How low can the lattice energy of rigid-ion Y₂WS₆ be, over all crystal structures?

Ions are modelled as classical hard spheres with central point charges: Y³⁺ of radius 0.9 Å, W⁶⁺ of radius 0.6 Å and S²⁻ of radius 1.85 Å. Two ions that don't overlap have the energy Z_i Z_j/r, with r in Å, so the unit is e²/(4πε₀ Å), about 14.4 eV. The radii only define a model, which needn't reproduce a real compound. Bound E₀, the infimum of the Ewald energy per formula unit over all periodic arrangements with the composition Y₂WS₆, at any density and with any cell.

Bounds are rounded outwards (lower ones down, upper ones up), and the separate crystals' energies up. Gaps come from the printed bounds, as does the final percentage saved, which is rounded up.

Onsager spreads each charge over its ion's surface. By Newton's theorem no pair energy changes, and the total with the self-energies Z²/(2R) is a nonnegative field energy. So E₀ ≥ −(18/0.9 + 36/0.6 + 24/1.85)/2 ≈ −(20 + 60 + 12.973)/2 ≥ −46.5. Shells of like sign may overlap, since that only lowers their repulsion. So the cations' shells can grow by δ if the anions' shrink by δ. The best δ solves 18/(0.9 + δ)² + 36/(0.6 + δ)² = 24/(1.85 − δ)², and δ = 0.84 gives E₀ ≥ −(18/1.74 + 36/1.44 + 24/1.01)/2 ≈ −(10.3448 + 25 + 23.7624)/2 ≥ −29.56.

The contact distances are Y–Y 1.8, Y–W 1.5, Y–S 2.75, W–W 1.2, W–S 2.45, S–S 3.7, and the radius ratios are 0.49 and 0.32. Each structure type (or its antitype) below has its free parameters tuned within a range and is shrunk until ions touch. Only the nearest shells are listed.
type | S around Y | S around W | touching, to 0.5% | volume (Å³) | E, at most
K₂PtCl₆ | 12 at 3.81, 12 at 6.53 | 6 at 2.62, 24 at 6.05 | S–S | 312 | −20.05
The first is Fm-3m with a = 10.77, Y at (1/4, 1/4, 1/4), W at (0, 0, 0), S at (0.243, 0, 0). Separate crystals, Y₂S₃ (corundum type, −9.047) + WS₃ (ReO₃ type, −13.689), give −22.73, which is lower.
The K₂PtCl₆ type lies 9.51 above the better smearing bound. No shells overlap in it, so all of that is field energy.

More generally, replace each pair energy by a smooth h_ij(r) that is no larger beyond contact. If the matrix of Fourier transforms ĥ_ij(k) is positive semidefinite, the sum of h over all pairs and self-pairs is a sum of squares over k, so E₀ ≥ −[2h_YY(0) + h_WW(0) + 6h_SS(0)]/2. A semidefinite program takes h_ij as a Gaussian-smoothed pair energy plus a polynomial in r² times a Gaussian, and interval arithmetic verifies it. Its dual is the relaxed optimum, a set of neighbour shells (uncertified, and counted only above 0.02 neighbours) that no crystal need have. Gaps are relative to the best lattice energy found.
method | S touching Y | S touching W | h_YY(0), h_WW(0), h_SS(0) | lower bound | gap | seconds (per Gaussian width)
ionic radii | – | – | 10.000, 60.000, 2.162 | −46.5 | 105% | –
shifted radii | – | – | 5.172, 25.000, 3.960 | −29.56 | 30% | –
degree 3 | 4.03 | 8.74 | 3.819, 17.493, 4.075 | −24.80 | 9.1% | 0.8
degree 7 | 3.91 | 7.98 | 3.899, 17.923, 3.796 | −24.25 | 6.7% | 2.5
degree 15 | 3.86 | 7.9 | 3.890, 17.874, 3.790 | −24.20 | 6.5% | 4.2
degree 23 | 3.85 | 7.89 | 3.890, 17.875, 3.790 | −24.20 | 6.5% | 8.3
So −24.20 ≤ E₀ ≤ −22.73.

nearest shells | relaxed optimum | K₂PtCl₆ type
Y around Y | 5.46 at 5.14, 4.02 at 6.28 | 6 at 5.38, 12 at 7.61
W around Y | 2.15 at 4.85, 1.15 at 8.48 | 4 at 4.66, 12 at 8.93
S around Y | 3.85 at 2.75, 12.7 at 5.28 | 12 at 3.81, 12 at 6.53
W around W | 7.66 at 4.57, 4.88 at 5.61 | 12 at 7.61, 6 at 10.77
S around W | 7.89 at 2.45, 30 at 4.98 | 6 at 2.62, 24 at 6.05
S around S | 12.4 at 3.70, 12.3 at 5.60 | 4 at 3.70, 4 at 3.91
Without the hard cores between like charges, the bound falls to −26.49, and the optimum has S–S pairs at 2.70.

So forming Y₂WS₆ from the separate crystals above can save at most 6.5% of their lattice energy.